Ground state of 31 particles with the image-screened repulsion 1/r − 1/√(r² + 1) in a 2D harmonic trap

31 identical classical particles move in 2 dimensions, each with the energy U = ρ²/2 at distance ρ from the centre. Each of the 465 pairs adds v = 1/r − 1/√(r² + 1), with r the straight-line distance. Enclose the lowest energy E₀ over all configurations.

Bounds are rounded outwards (lower ones down, upper ones up). Gaps come from the printed bounds.

The tangent in r² at r = 2.05 gives v ≥ 0.1162 − 0.015902r² (rounded outwards). As Σ_pairs r² ≤ 31 Σρ², each particle is left with U − 0.492962ρ² ≥ 0, and E₀ ≥ 54.0. A regular 31-gon at ρ = 2.08 has the distances 0.421, 0.837, 1.245, 1.641, 2.019, 2.376, 2.71, 3.015, 3.29, 3.53, 3.735, 3.901, 4.027, 4.112, 4.155. Unrounded, they give v = 1.4544, 0.42748, 0.17687, 0.089076, 0.051467, 0.032939, 0.022824, 0.016862, 0.013141, 0.010722, 0.0091102, 0.0080286, 0.0073185, 0.0068872, 0.0066831, with U = 2.1632, so E₀ ≤ 139.5.

The best of 600 numerical descents (5 mirror lines), with its particles grouped by ρ, and with distances and energies from the unrounded positions:
particles | ρ | azimuths φ (°) | nearest r | ΣU | Σv within
1 | 0 | – | 0.758 | 0 | 0
5 | 0.758 | 24 96 168 240 312 | 0.758 | 1.435 | 2.498
10 | 1.35 to 1.53 | 24 60 96 132 168 204 240 276 312 348 | 0.77 to 0.86 | 10.387 | 5.142
15 | 2.21 to 2.38 | 0 24 48 72 96 120 144 168 192 216 240 264 288 312 336 | 0.86 to 0.92 | 38.606 | 6.702
Pairs between rows add 2.613 (1 with 2), 1.263 (1 with 3), 0.566 (1 with 4), 9.137 (2 with 3), 3.472 (2 with 4), 12.387 (3 with 4). The total, verified and rounded up, gives E₀ ≤ 94.21.

Let K(x, x′) = Σ_m K_m(ρ, ρ′) cos m(φ − φ′). If each K_m is a positive semidefinite form in a few functions of ρ, then Σ_ij K, with i = j included, is a sum of squares. Subtracting it and sharing the one-body terms among the pairs gives E₀ ≥ 465 min [v − 2K(x, x′) + W(x) + W(x′)] with W = [U − K(x, x)]/30. With functions adapted to the trial configuration above, a semidefinite program picks K at sampled positions, and the minimum is then bounded rigorously on small cells, and far out by the growth of U. Its dual, the relaxed optimum, is a pair distribution that no configuration need have. The table gives its (uncertified) particle count and mean ρ in zones cut midway between the rows above. Gaps are relative to 31a|v′(a)| = 26.2, with a = 0.857 the median nearest distance.
functions for m = 0, 1, … | relaxed optimum | lower bound | gap | seconds
4 2 2 1 1 1 | 2.92 at 0.27, 2.25 at 0.68, 19.73 at 1.53, 6.1 at 2.32 | 77.6 | 63% | 5.7
5 3 3 2 2 2 1 1 1 | 0.24 at 0.15, 8.17 at 0.77, 3.36 at 1.27, 19.23 at 2.05 | 86.80 | 28% | 6.1
7 5 4 4 4 3 3 2 2 1 1 1 1 | 0.51 at 0.29, 4.45 at 0.67, 11.33 at 1.39, 14.71 at 2.22 | 92.61 | 6.1% | 7.0
9 7 7 6 6 5 5 4 4 4 3 3 2 2 2 1 1 1 1 | 0.97 at 0.06, 5.65 at 0.79, 10.34 at 1.49, 14.04 at 2.29 | 93.93 | 1.1% | 18
11 9 9 8 8 8 7 7 6 6 5 5 4 4 4 3 3 3 2 2 2 1 1 1 | 0.96 at 0.05, 5.5 at 0.79, 10.7 at 1.5, 13.84 at 2.3 | 93.98 | 0.88% | 34

A harmonic costs nothing on a thin ring where its own sum vanishes. On the trial's largest row, the unrounded angles give Σ_ij cos m(φ − φ′) = 0, 0, 0, 0, 0.0003, 0, 0, 0, 0, 0.001, 0, 0, 0, 0 for m = 1 to 14. Of the best kernel's gap of 0.23 (with shares from unrounded values), 16% is the trial's Σ_ij K, led by m = 0 (10%). Passing from sampled positions to whole cells loses 55%, and the rest is pairs above the minimum.

The number n of particles with ρ < 1.875 is 16 in the trial and 17.16 in the best kernel's relaxed optimum. Once n is fixed, pairs with two, one or no particles there can have separate minima. For n = 16 a new kernel gives 120 × 0.20099 + 240 × 0.2024 + 105 × 0.20332 ≥ 94.04. One more kernel is made for n = 0 to 15 together and one for n = 17 to 31 together (123 s in all), and each n takes the best bound from any kernel, the earlier ones included:
n | E, at least
0 to 11 | 94.24
12 | 94.19
13 | 94.14
14 | 94.11
15 | 94.08
16 | 94.04
17 to 19 | 94.01
20 to 23 | 94.00
24 to 28 | 93.99
29 to 31 | 93.98
Bounds above 94.21 rule out all but n = 12 to 31 for a ground state. In all, 93.98 ≤ E₀ ≤ 94.21, a gap of 0.88% against the tangent's 153%.